Order of two Bloch levels at Γ in a hexagonal lattice with plane group p3m1

A particle in the infinite continuum has H = −∇² + V, with

V = 0.8 C₁
C₁ = sin(3x − 2y) − sin(3x − y) + sin(2x − 3y) − sin(2x + y) − sin(x − 3y) + sin(x + 2y)

The coordinates are the phases bᵢ·r of the cell's reciprocal basis, so ∇² = ∂x² + ∂x∂y + ∂y², with energies in units of ħ²b₁²/2m. Reciprocal vectors G = (h, j) have integer entries, and |G|² = h² + hj + j².

At Bloch vector k = (0, 0), sector A is even under (x, y) → (−x + y, y) and (−x + y, −x). Sector B is odd under (−x + y, y) and (−y, −x). Bound their lowest levels, E_A and E_B, and Δ = E_B − E_A.

Bounds and percentage ranges are rounded outwards (lower limits down, upper ones up), and each term in a sum's upper bound is rounded up. Percentages, and bounds on Δ for this V, come from the printed numbers.

Term by term V ≥ −(0.8×6) = −4.8, and subdividing the cell proves V ≥ v = −4.16.

Sector A has symmetrized waves of kinetic energy 0, 1, 1, …, of which two are needed.

function | kinetic energy t | mean square
f₁ = 1 | 0 | 1
f₂ = sin(3x − 2y) − sin(3x − y) + sin(2x − 3y) − sin(2x + y) − sin(x − 3y) + sin(x + 2y) | 7 | 3

C₁f₁ = f₂
Vf₁ = 0.8 f₂

So f₁ has energy θ = 0, and squared couplings (after normalization) w₂ = 0.8²×3 = 1.92. Orthogonal to f₁, H ≥ t + v ≥ 1 − 4.16 = −3.16. By the Schur complement, any E below −3.16 with Σ w/(t + v − E) ≤ θ − E is a lower bound. At E = −3.17 the sum is 1.92/6.01 ≤ 0.320, and θ − E = 3.17, so E_A ≥ −3.17. Temple's inequality gives nothing from f₁, since −3.16, the bound on the sector's second level, doesn't exceed θ. V averages 0 in f₂, so f₁ + u f₂ has energy (4.8 u + 21 u²)/(1 + 3 u²), and u = −0.11 gives E_A ≤ −0.26.

Sector B starts at t = 3, 7, 7, …, of which four are needed.

function | t | mean square
g₁ = sin(2x − y) − sin(x − 2y) − sin(x + y) | 3 | 3/2
g₂ = cos(3x − 2y) − cos(3x − y) − cos(2x − 3y) + cos(2x + y) + cos(x − 3y) − cos(x + 2y) | 7 | 3
g₃ = cos(4x − 3y) − cos(4x − y) − cos(3x − 4y) + cos(3x + y) + cos(x − 4y) − cos(x + 3y) | 13 | 3
g₄ = cos(5x − 3y) − cos(5x − 2y) − cos(3x − 5y) + cos(3x + 2y) + cos(2x − 5y) − cos(2x + 3y) | 19 | 3

C₁g₁ = (1/2) g₂ − (1/2) g₃ − (1/2) g₄
Vg₁ = 0.4 g₂ − 0.4 g₃ − 0.4 g₄

Here θ = 3, and w₂ = 0.4²×2 = 0.32, w₃ = 0.4²×2 = 0.32 and w₄ = 0.4²×2 = 0.32. E must stay below 7 − 4.16 = 2.84. At E = 2.31 the sum is 0.32/0.53 + 0.32/6.53 + 0.32/12.53 ≤ 0.604 + 0.050 + 0.026 = 0.680, and θ − E = 0.69, so E_B ≥ 2.31. Temple fails, as 2.84 ≤ θ. V averages 0 in g₂, so g₁ + u g₂ has energy (3 + 1.6 u + 14 u²)/(1 + 2 u²), and u = −0.098 gives E_B ≤ 2.93.

So far 2.57 ≤ Δ ≤ 6.1, which already puts A lower. Now let P project on a sector's n functions of least kinetic energy, listed above or not. Ritz's upper bound ignores the rest. Schur's lower bound keeps the couplings to them, but lowers V to −4.16 among them. Aronszajn's lowers W = V + 4.16 ≥ 0 to WP(PWP)⁻¹PW, and also bounds the second level, which Temple's inequality needs.

sector | n | Ritz (upper) | Schur | Aronszajn | Temple | (upper − best lower)/splitting | time
A | 1 | 0.00 | −3.17 | −3.17 | no bound | 100% | 3 ms
A | 3 | 0.00 | −1.53 | −1.31 | no bound | 41% | 2 ms
A | 8 | −0.285 | −0.300 | −0.298 | −0.537 | 0.41% | 3 ms
A | 19 | −0.2932 | −0.2950 | −0.2950 | −0.3588 | 0.057% | 4 ms
A | 43 | −0.29472542 | −0.29472577 | −0.29472577 | −0.29475884 | 1.1×10⁻⁵% | 6 ms
B | 1 | 3.00 | 2.31 | 2.36 | no bound | 20% | 3 ms
B | 3 | 2.919 | 2.838 | 2.839 | 2.717 | 2.5% | 2 ms
B | 8 | 2.86672 | 2.86584 | 2.86585 | 2.86143 | 0.028% | 3 ms
B | 19 | 2.866011 | 2.865990 | 2.865990 | 2.865766 | 0.00066% | 4 ms

Hence 3.16071542 ≤ Δ ≤ 3.16073677, and A is lower. Among all the levels at this k (uncertified), E_A is band 1 and E_B is band 11.

First-order perturbation theory gives Δ = 3. Second order gives 0 − 1.92/7 ≈ −0.2743 for A, which is provably too high, by about 0.65% of |Δ|. For B it gives 3 − 0.32/4 − 0.32/10 − 0.32/16 ≈ 2.8680, which is provably too high, by 0.062% to 0.064% of |Δ|.

With λV in place of V, the two unrounded second-order sums predict Δ ≈ 3 + 0.1423 λ².

λ | predicted | certified Δ
−1 | 3.14 | [3.16, 3.17]
0.25 | 3.01 | [3.00, 3.01]
0.5 | 3.04 | [3.03, 3.04]
1 | 3.14 | [3.16, 3.17]
2 | 3.57 | [4.18, 4.19]
4 | 5.28 | [7.51, 7.52]